Bound states of a waveguide link with two leads

· · · · · A →
· · · · B C ·
· · · · · D ·
← E F G · H I
· J K L M N ·
· · · · O · ·

The lettered columns are 5, 5, 4, 3, 5 and 5 wide, and the rows, from the top, 4, 4, 3, 5, 4 and 4 high. Each arrow continues its row or column to infinity. With hard walls, bound the eigenvalues λₙ of −∇² below the continuum.

Bounds are rounded outwards (lower ones down, upper ones up). Gaps and binding energies come from the printed numbers.

The leads are 4 and 5 wide, so the continuum's edge is π²/25 = 0.3947842. Cutting off the leads and separating these pieces, with Neumann conditions on all sides that aren't entirely wall, can only lower any level that lies below the edge:

piece | size | hard on | levels/π²
ACDHN | 5×20 | bottom, top | 0 + (1/20)² = 1/400; 0 + (1/10)² = 1/100; 0 + (3/20)² = 9/400; too high: 0 + (1/5)² = 1/25
B | 3×4 | left, bottom, top | too high: (1/6)² + (1/4)² = 13/144
EFGJKL | 14×9 | bottom, top | 0 + (1/9)² = 1/81; (1/14)² + (1/9)² = 277/15876; (1/7)² + (1/9)² = 130/3969; too high: 0 + (2/9)² = 4/81
I | 5×5 | right, bottom, top | too high: (1/10)² + (1/5)² = 1/20
MO | 3×8 | bottom, top | 0 + (1/8)² = 1/64; too high: 0 + (1/4)² = 1/16

With seven values below 1/25, at most seven levels lie there. Hard walls around EFGJKL (14×9, with 277/15876 and 130/3969) prove at least two.

Cut each lead off. A hard wall at the cut raises the levels. A Robin wall with the coefficient κ = √(t − ε), where t is that lead's threshold, can only lower any level that lies below the energy ε. With ε at the edge, finite elements (Lehmann–Goerisch from below, Ritz from above) bracket the count:

lead kept, in widths | Robin levels ≥ | hard levels ≤ | count | time
0 | 0.1605, 0.2749, 0.3137, 0.3710, 0.4483 | 0.1703, 0.3121, 0.3163, 0.3881, 0.4963 | 4 | 0.5 s
1/2 | 0.1657, 0.2899, 0.3140, 0.3733, 0.4334 | 0.1666, 0.2968, 0.3144, 0.3755, 0.4793 | 4 | 0.5 s
3/2 | 0.1661, 0.2930, 0.3141, 0.3733, 0.4124 | 0.1662, 0.2934, 0.3142, 0.3736, 0.4467 | 4 | 0.4 s

Putting ε at each level gives the lower bounds below, and trial tails that decay at the rate κ give the upper ones. Binding is the edge minus the upper bound.

n | widest lead's κ | lower | upper | binding/edge | gap/binding
1 | 0.478 | 0.166160 | 0.166161 | 57.9% | 0.00044%
2 | 0.3187 | 0.293175 | 0.293179 | 25.7% | 0.0039%
3 | 0.2839 | 0.314134 | 0.314147 | 20.4% | 0.016%
4 | 0.1459 | 0.373459 | 0.373479 | 5.40% | 0.094%

So exactly four levels lie below the edge. The maps give the trial probabilities in percent (uncertified), with the sign of ψ, or ± where both signs matter.

n = 1, with under 1% in the leads:
 ·  ·  ·  · <1  ·
 ·  ·  · <1 <1  ·
 ·  ·  ·  · <1  ·
17 36  8  · <1 <1
10 23  6 <1 <1  ·
 ·  ·  · <1  ·  ·

n = 2, with 4% in the leads:
  ·   ·   ·   ·  <1   ·
  ·   ·   ·  <1  <1   ·
  ·   ·   ·   ·  <1   ·
+31 ±12 −16   ·  −1  <1
+13  ±8 −14  −1  <1   ·
  ·   ·   ·  <1   ·   ·

n = 3, with under 1% in the leads:
  ·   ·   ·   ·  +2   ·
  ·   ·   ·  <1  +8   ·
  ·   ·   ·   · +12   ·
 <1  <1  <1   · +56 +11
 <1  <1  <1  +1 +10   ·
  ·   ·   ·  <1   ·   ·

n = 4, with 1% in the leads:
  ·   ·   ·   · +20   ·
  ·   ·   ·  +4 +51   ·
  ·   ·   ·   ·  +6   ·
 <1  <1  <1   · −10  −3
 <1  <1  <1  −1  −4   ·
  ·   ·   ·  <1   ·   ·